Choosing moments to bound the energy of a seven-site piece of the triangular lattice in the Hubbard model

The sites, with one orbital each, lie on a triangular grid:

 1       2       3
   4   5   6   7

The seven nearest-neighbour bonds are 4–5–6–7, 1–4, 2–5, 2–6 and 3–7. The Hamiltonian is H = −t Σ hᵢⱼ + U Σ nᵢ↑nᵢ↓, where hᵢⱼ = Σσ (c†ᵢσ cⱼσ + h.c.) hops along a bond. Here t = 1 and U = 3, so energies are in units of t.

E₀ is the lowest energy of this finite lattice model with nine electrons. Which of 12 families of constraints raise a lower bound on it most cheaply?

Bounds are rounded outwards (lower ones down, upper ones up), and in the table of candidates, shares between 1.5% and 2% are rounded down. Unless stated otherwise, gaps and percentages come from the printed numbers.

The one-electron levels are −2.362, −1.247, −0.826, 0.445, 0.680, 1.508 and 1.802, so nine free electrons leave an open shell, with one in the orbital at 0.680, at a total of −7.30. With the interaction, the best determinant found gives E₀ ≤ 1.0762, and a Lanczos vector of spin 1/2 over 735 determinants gives E₀ ≤ 0.4909. Their difference, 0.5853, serves as the correlation energy.

A ground state chosen with total Sᶻ = ½ makes the matrix ⟨A†B⟩ positive semidefinite for A, B in any list of operators, and has ⟨A†(Σnᵢ − 9)⟩ = ⟨A†(Sᶻ − ½)⟩ = 0, so the least ⟨H⟩ under these conditions is a lower bound. The first list has 1, cᵢσ, nᵢ, nᵢ↑nᵢ↓, cᵢ↑cᵢ↓, the spins Sᵢ and their adjoints. Averaging over the symmetry (1↔3, 4↔7, 5↔6) leaves 159 unknown moments, and the bound is −1.3005. No state has the optimal moments found. They make site 5 empty, single and double with probabilities p₀ = 0.000, p₁ = 0.848 and p₂ = 0.152, for which Cauchy–Schwarz limits √(⟨h₂₅⟩² + ⟨h₄₅⟩² + ⟨h₅₆⟩²) to √(8p₁)(√p₀ + √p₂) = 1.02, yet they have √(0.965² + 1.357² + 0.476²) = 1.73.

At site 5 the equations of motion are
  [c₅↑, H] = −c₂↑ − c₄↑ − c₆↑ + 3n₅↓c₅↑,
  [n₅↓c₅↑, H] = 3n₅↓c₅↑ − (n₅↓c₂↑ − S⁻₅c₂↓ + c†₂↓c₅↑c₅↓) − (n₅↓c₄↑ − S⁻₅c₄↓ + c†₄↓c₅↑c₅↓) − (n₅↓c₆↑ − S⁻₅c₆↓ + c†₆↓c₅↑c₅↓).
They suggest some of these 12 candidates, each taken together with adjoints, spin-rotated images and i ↔ j:
- Hubbard operators: nᵢ↓cᵢ↑ on the 7 sites
- hops: Σσ c†ᵢσ cⱼσ on the 7 bonds
- triplet pairs: cᵢ↑cⱼ↑ on the 7 bonds
- spin-dressed electrons: Sᶻᵢcⱼ↑ + S⁻ᵢcⱼ↓ on the 7 bonds
- charge-dressed electrons: nᵢcⱼ↑ on the 7 bonds
- pair-dressed holes: c†ⱼ↓cᵢ↑cᵢ↓ on the 7 bonds
- spin-3/2 operators: S⁺ᵢcⱼ↓ on the 7 bonds
- exchange operators: Sᵢ·Sⱼ on the 7 bonds
- distant spin dressings: Sᶻᵢcₖ↑ + S⁻ᵢcₖ↓ on the 6 pairs i, k two bonds apart
- distant hops: c†ᵢσ cₖσ′ on the 6 pairs i, k two bonds apart
- two-site density matrices: ρ ⪰ 0 on the 7 bonds
- three-site density matrices: ρ ⪰ 0 on the 7 connected triples

Each round tries every candidate left. The table gives the share of the remaining gap that it closes, and in brackets the moments that it adds. Of those that close at least 2% and a third of the round's largest share, the best per added moment is kept. A row ends when its family is kept. We stop after six rounds. Figures for sets whose bounds aren't printed use unrounded values.

candidate | round 1 | round 2 | round 3 | round 4 | round 5 | round 6
Hubbard operators | 66% (66) | 60% (44)
hops | 15% (92) | 20% (78) | 3% (78) | 1.5% (66) | 12% (44)
triplet pairs | 0% (60) | 4% (53) | <0.1% (53) | 0% (53) | 0% (31) | 0% (31)
spin-dressed electrons | 0% (184) | 21% (162) | 58% (229)
charge-dressed electrons | 13% (173) | 14% (151) | 28% (215) | 28% (319) | 33% (228) | 25% (228)
pair-dressed holes | 45% (157) | 24% (143) | 15% (213) | 23% (323) | 26% (228) | 21% (228)
spin-3/2 operators | 0% (262) | 3% (243) | 5% (310) | 18% (345) | 9% (280) | 7% (280)
exchange operators | 0% (64) | 0% (64) | 0% (64) | 0% (60) | 0% (37) | 1.7% (49)
distant spin dressings | 0% (147) | 0.4% (147) | 14% (189) | 29% (322) | 22% (280) | 21% (273)
distant hops | 1% (220) | 3% (220) | 0% (208) | 0.4% (179) | <0.1% (170) | 3% (219)
two-site density matrices | 47% (22)
three-site density matrices | 77% (631) | 57% (609) | 46% (591) | 46% (494)

round | added | moments | largest block | seconds for the kept set | E₀ ≥ | gap/correlation energy
1 | two-site density matrices | 181 | 11 | 0.08 | −0.4668 | 164%
2 | Hubbard operators | 225 | 11 | 0.08 | 0.1101 | 65%
3 | spin-dressed electrons | 454 | 15 | 0.3 | 0.3297 | 28%
4 | three-site density matrices | 948 | 15 | 1.1 | 0.4040 | 15%
5 | hops | 992 | 18 | 1.3 | 0.4141 | 13%
6 | charge-dressed electrons | 1220 | 22 | 2.1 | 0.4333 | 9.8%

The spin-dressed electrons work together with the two-site density matrices: they raise the bound by under 0.001 in round 1, but by 0.204 in round 2. Once the Hubbard operators are in, the gain from pair-dressed holes falls from 0.227 to 0.056. Leaving one family out of the final set multiplies its gap by 1.00 (two-site density matrices), 2.5 (Hubbard operators), 2.3 (spin-dressed electrons), 2.00 (three-site density matrices), 1.01 (hops) and 1.33 (charge-dressed electrons).

Here are some uncertified moments of the optima found, beside the symmetry-averaged trial state's. Some spin correlations are left out.

moment | round 1 | round 2 | round 6 | trial state
⟨n₁⟩ | 1.464 | 1.348 | 1.375 | 1.379
⟨n₂⟩ | 1.147 | 1.225 | 1.219 | 1.213
⟨n₄⟩ | 1.303 | 1.307 | 1.265 | 1.249
⟨n₅⟩ | 1.160 | 1.233 | 1.251 | 1.266
⟨n₁↑n₁↓⟩ | 0.473 | 0.363 | 0.397 | 0.404
⟨n₂↑n₂↓⟩ | 0.152 | 0.242 | 0.245 | 0.244
⟨n₄↑n₄↓⟩ | 0.347 | 0.363 | 0.336 | 0.326
⟨n₅↑n₅↓⟩ | 0.203 | 0.283 | 0.317 | 0.333
⟨h₁₄⟩ | 1.111 | 1.125 | 1.144 | 1.175
⟨h₂₅⟩ | 0.786 | 0.784 | 0.720 | 0.717
⟨h₄₅⟩ | 1.190 | 1.132 | 1.157 | 1.163
⟨h₅₆⟩ | 0.892 | 0.586 | 0.562 | 0.508
⟨S₁·S₄⟩ | – | – | −0.178 | −0.201
⟨S₂·S₅⟩ | – | – | −0.056 | −0.053
⟨S₄·S₅⟩ | – | – | −0.207 | −0.210
⟨S₅·S₆⟩ | – | – | −0.030 | −0.022

The mean occupations per one-electron orbital, each rounded on its own, are:

level | round 1 | round 2 | round 6 | trial state
−2.362 | 1.990 | 1.986 | 1.955 | 1.957
−1.247 | 1.998 | 1.984 | 1.957 | 1.942
−0.826 | 1.977 | 1.955 | 1.924 | 1.933
0.445 | 1.927 | 1.565 | 1.813 | 1.879
0.680 | 0.955 | 1.096 | 1.010 | 0.955
1.508 | 0.079 | 0.257 | 0.219 | 0.205
1.802 | 0.075 | 0.157 | 0.122 | 0.128

With the multipliers checked in interval arithmetic, the families kept give 0.4333 ≤ E₀ ≤ 0.4909. For other values of U, here is the bracket with the first list and Hubbard operators, and the share of it that one more family closes.

U | −8 | −2 | 1 | 2 | 4 | 8 | 16
E₀ ≤ | −35.484 | −13.522 | −4.521 | −1.939 | 2.811 | 11.500 | 27.949
E₀ ≥ | −36.649 | −13.950 | −4.662 | −2.321 | 2.003 | 10.233 | 26.374
hops | 1% | 2% | 0% | 0% | 0% | 0% | 0%
triplet pairs | 0% | 0% | 0% | 0% | 0% | 0% | 0%
spin-dressed electrons | 27% | 40% | 72% | 72% | 72% | 72% | 71%
charge-dressed electrons | 48% | 57% | 56% | 51% | 52% | 55% | 56%
pair-dressed holes | 39% | 38% | 33% | 24% | 16% | 10% | 5%
spin-3/2 operators | 12% | 3% | 5% | 2% | 1% | 1% | 1%
exchange operators | 0% | 0% | 0% | 0% | 0% | 0% | 0%
distant spin dressings | 6% | 10% | 32% | 23% | 13% | 8% | 5%
distant hops | 0% | 0% | 0% | 0% | 0% | 0% | 0%
two-site density matrices | 50% | 42% | 25% | 33% | 42% | 50% | 55%
three-site density matrices | 80% | 71% | 63% | 66% | 67% | 71% | 74%